Spin conditions in density-matrix bounds: SeS, (8e, 6o)

The bond length is set to 2.04 Å. H is the Coulomb Hamiltonian of 8 electrons in the 6 natural orbitals of a CASSCF/cc-pVDZ solution, averaged equally over ³A₂ and ¹A₁, with 21 inner orbitals (12 a₁, 1 a₂, 4 b₁, 4 b₂) kept full. This finite model is defined by its integrals in double precision, and its lower bounds say nothing about the continuum.

Orbitals (C2v labels; main atomic weights):
1 (a₁): σ; S 3p 51%, Se 4p 46%
2 (b₁), 3 (b₂): π; S 3p 51%, Se 4p 48%
4 (b₁), 5 (b₂): π*; Se 4p 52%, S 3p 48%
6 (a₁): σ*; Se 4p 44%, S 3p 39%

The determinant Φ with occupations |222110⟩ and unpaired spins up lies at −2797.3373 hartree. E is H's lowest triplet eigenvalue, in millihartree (mEh) from there, and −E will be called the correlation energy. How much does each way of imposing the spin tighten the lower bound, and can the bounds order the triplet and the singlet of this H?

Energy bounds are rounded outwards (lower ones down, upper ones up). The gaps and percentages that follow come from the printed numbers.

⟨H⟩ is linear in the one- and two-electron density matrices (the moments), so its minimum under conditions that every state obeys is a lower bound, here certified in interval arithmetic. The minimizing moments are called the optimum. With annihilators a, occupations n = a†a and their total N, ⟨B†B⟩ ≥ 0 for any linear combination B of monomials aa (D), a†a† (Q) or a†a (G). For aaa (T1) or a†aa (T2), the three-electron terms cancel in ⟨B†B + BB†⟩ ≥ 0. T2′ is ⟨B†B + CC†⟩ ≥ 0, where C is of type a†aa and B adds single annihilators to it.

Full CI (28 ³A₂ functions) gives a state Ψ with the leading weights |222110⟩ 0.943, |211220⟩ 0.025, |112211⟩ 0.012, |121121⟩ 0.012, |022112⟩ 0.0067, |011222⟩ 0.0013 and occupations 1.961, 1.961, 1.961, 1.038, 1.038, 0.041. Ψ proves E ≤ −46.471 and is numerically exact, so a lower bound's gap to that is its own slack. The lowest singlet (¹A₁, led by |222200⟩ 0.460, |222020⟩ 0.460) is at most −25.668 and the lowest quintet (⁵B₁, led by |221111⟩ 0.984, |111212⟩ 0.015) is at most 235.1.

With only ⟨X(N − 8)⟩ = 0, for X = 1 or a†a, every spin is admitted. ⟨X(S_z − 1)⟩ = 0 admits every S ≥ 1. ⟨S²⟩ = 2 on spin-averaged moments admits mixtures, such as 2/3 singlet and 1/3 quintet (2/3×0 + 1/3×6 = 2). Those trial states give 2/3×(−25.668) + 1/3×235.1 ≈ 61.3, which is above E, so this mixture does no harm. One can also fix ⟨S²⟩ together with any S_z of the triplet. In the top component, S_z = 1, which is Ψ's and has 5 ↑ and 3 ↓ electrons, ⟨S₋S₊⟩ = 2 − 1×2 = 0, so ⟨XS₊⟩ = 0 as well.

Lower bounds on E, with gaps over the correlation energy:
imposed | moments | DQG | DQG+T1 | DQG+T1+T2′ | seconds | ⟨S²⟩ at DQG
no spin | 120 | −51.12 (10%) | −49.79 (7.1%) | −46.954 (1.0%) | 0.09/0.2/0.5 | 1.96
S², averaged | 120 | −50.20 (8.0%) | −49.50 (6.5%) | −46.954 (1.0%) | 0.08/0.1/0.4 | 2.00
S_z = 1 alone | 276 | −47.904 (3.1%) | −47.578 (2.4%) | −46.555 (0.18%) | 0.2/0.3/1.6 | 2.00
S², S_z = 0 | 276 | −49.65 (6.8%) | −49.22 (5.9%) | −46.877 (0.87%) | 0.2/0.3/1.4 | 2.00
S², S_z = 1, S₊ | 276 | −47.898 (3.1%) | −47.572 (2.4%) | −46.538 (0.14%) | 0.1/0.2/1.1 | 2.00

The top component closes 62% of the averaged DQG gap. In a true triplet, the projection theorem gives that component's n↑, n↓ = n/2 ± 1/2 ⟨s·S⟩ for an orbital with occupation n and spin s. At the DQG optima (uncertified):
orbital | n↑, n↓ in Ψ | top component | averaged n | averaged ⟨s·S⟩ | implied n↑, n↓
1 | 0.979, 0.982 | 0.978, 0.980 | 1.953 | 0.003 | 0.978, 0.975
2 | 0.999, 0.962 | 0.999, 0.960 | 1.956 | 0.039 | 0.998, 0.959
3 | 0.999, 0.962 | 0.999, 0.960 | 1.956 | 0.039 | 0.998, 0.959
4 | 1.000, 0.038 | 1.000, 0.040 | 1.043 | 0.960 | 1.002, 0.042
5 | 1.000, 0.038 | 1.000, 0.040 | 1.043 | 0.960 | 1.002, 0.042
6 | 0.022, 0.019 | 0.025, 0.020 | 0.048 | 0.000 | 0.024, 0.024
No triplet has n₄↑ = 1.002 or n₅↑ = 1.002.

Even in the top component, the DQG optimum violates T1, for example on orbitals 1 [σ], 2 [π], 4 [π*] and 6 [σ*]. Take B₁ = a₆↓a₆↑a₄↓ and B₂ = a₆↓a₂↑a₁↓ (braces are anticommutators).
rounded mean of | Ψ | DQG
{B₁†, B₁} = n₄↓n₆↑n₆↓ + (1−n₄↓)(1−n₆↑)(1−n₆↓) = 1 − n₄↓ − n₆↑ − n₆↓ + n₄↓n₆↑ + n₄↓n₆↓ + n₆↑n₆↓ | 0.9440 | 0.9394
{B₂†, B₂} = n₁↓n₂↑n₆↓ + (1−n₁↓)(1−n₂↑)(1−n₆↓) | 0.0007 | 0.0000
{B₁†, B₂} = [n₆↓ + (1−n₆↓)]a†₄↓a†₆↑a₂↑a₁↓ = a†₄↓a†₆↑a₂↑a₁↓ | 0.0159 | 0.0192
In the last column B₂ has a mean square of about zero, which by Cauchy–Schwarz leaves no room for such a cross term. For B = B₁ − 31B₂, ⟨B†B + BB†⟩ = 0.9394 + 961×0.0000 − 62×0.0192 = −0.2510, against 0.6309 in Ψ. Alone, this 2×2 block gives E ≥ −47.873, closing 1.8% of the gap.

There too, the DQG optimum violates T2, for example on orbitals 1 [σ], 2 [π], 4 [π*] and 6 [σ*]. Take B₁ = a†₆↑a₂↓a₁↓ and B₂ = a†₂↑a₄↓a₂↓.
rounded mean of | Ψ | DQG
{B₁†, B₁} = n₁↓n₂↓(1−n₆↑) + (1−n₁↓)(1−n₂↓)n₆↑ = n₆↑ + n₁↓n₂↓ − n₁↓n₆↑ − n₂↓n₆↑ | 0.9441 | 0.9394
{B₂†, B₂} = (1−n₂↑)n₂↓n₄↓ + n₂↑(1−n₂↓)(1−n₄↓) | 0.0003 | 0.0000
{B₁†, B₂} = [n₂↓ + (1−n₂↓)]a†₁↓a†₂↑a₆↑a₄↓ = a†₁↓a†₂↑a₆↑a₄↓ | 0.0159 | 0.0192
In the last column B₂ has a mean square of about zero, which by Cauchy–Schwarz leaves no room for such a cross term. For B = B₁ − 31B₂, ⟨B†B + BB†⟩ = 0.9394 + 961×0.0000 − 62×0.0192 = −0.2510, against 0.2466 in Ψ. Alone, this 2×2 block gives E ≥ −47.892, closing 0.4% of the gap.

With averaged moments, the DQG optimum violates T1, for example on orbitals 1 [σ] and 6 [σ*]. For B = a₆↑a₁↓a₁↑, {B†, B} = n₁↑n₁↓n₆↑ + (1−n₁↑)(1−n₁↓)(1−n₆↑) = 1 − n₁↑ − n₁↓ − n₆↑ + n₁↑n₁↓ + n₁↑n₆↑ + n₁↓n₆↑ has the mean 0.001 in the averaged Ψ, but −0.002 in that optimum.

The singlet is bounded with averaged moments and ⟨S²⟩ = 0. With the top component's bounds and the two trial energies, that encloses its height above the triplet.
conditions | singlet ≥ | at least | at most
DQG | −29.44 | −29.44 − (−46.471) = 17.031 | −25.668 − (−47.898) = 22.230
DQG+T1 | −29.13 | −29.13 − (−46.471) = 17.341 | −25.668 − (−47.572) = 21.904
DQG+T1+T2′ | −26.161 | −26.161 − (−46.471) = 20.310 | −25.668 − (−46.538) = 20.870
DQG proves that the triplet is the lower of the two in these orbitals, and the last rung pins the splitting to a width of 0.560, or 2.7% of the trial energies' difference.